A Coulomb centre in an anisotropic trap

A particle in three dimensions has H = p₁² + p₂² + p₃² − 4/r + 4x² + y²/4 + z²/4, with ħ = 1 and momenta p₁, p₂, p₃ along x, y, z. Enclose its lowest energy E₀.

Bounds are rounded outwards (lower ones down, upper ones up). Gaps and percentages come from the rounded numbers as printed.

Split the coefficient of pᵢ² as sᵢ² + tᵢ². Expanding Σ‖(sᵢ∂ᵢ + κxᵢ/r)ψ‖² ≥ 0 gives Σsᵢ²pᵢ² ≥ (κ/r)Σsᵢ(1 − xᵢ²/r²) − κ², and the last sum is at least that of the two smallest sᵢ, so κ can be set to cancel the Coulomb term. The rest of each kinetic term goes to the trap, as t²p² + w²x² ≥ tw.

All of the kinetic energy: s = (1, 1, 1) needs κ = 4/(1 + 1) = 2, so E₀ ≥ −4.

One share for all axes: s = (24/25, 24/25, 24/25) leaves t = (7/25, 7/25, 7/25), and needs κ = 4/(24/25 + 24/25) = 25/12, so E₀ ≥ −625/144 + 14/25 + 7/50 + 7/50 = −12601/3600 > −3.51.

A share for each axis: s = (12/13, 24/25, 24/25) leaves t = (5/13, 7/25, 7/25), and needs κ = 4/(12/13 + 24/25) = 325/153, so E₀ ≥ −105625/23409 + 10/13 + 7/50 + 7/50 > −3.47.

A radial state sees the averages over the axes, (−∇² + V) with V = 3r²/2 − 4/r; call the bracket's lowest level ε. The state ψ = e^(−ar) has ⟨rⁿ⁺¹⟩/⟨rⁿ⟩ = (n + 3)/(2a), and kinetic energy a². So ⟨−∇² + V⟩ = a² + 9/(2a²) − 4a, which has a minimum near a = 2.35, and a = 5/2 gives ε ≤ 25/4 + 18/25 − 10 = −303/100 = −3.03. Hence E₀ ≤ ε ≤ −303/100 = −3.03.

So −3.47 ≤ E₀ ≤ −3.03, a gap of 8.5% of the kinetic energy (5.17). Numerically (uncertified) E₀ ≈ −3.191. On the same scale the lower bounds −4.00, −3.51 and −3.47 miss it by 16%, 6.2% and 5.4%, and the upper by 3.1%.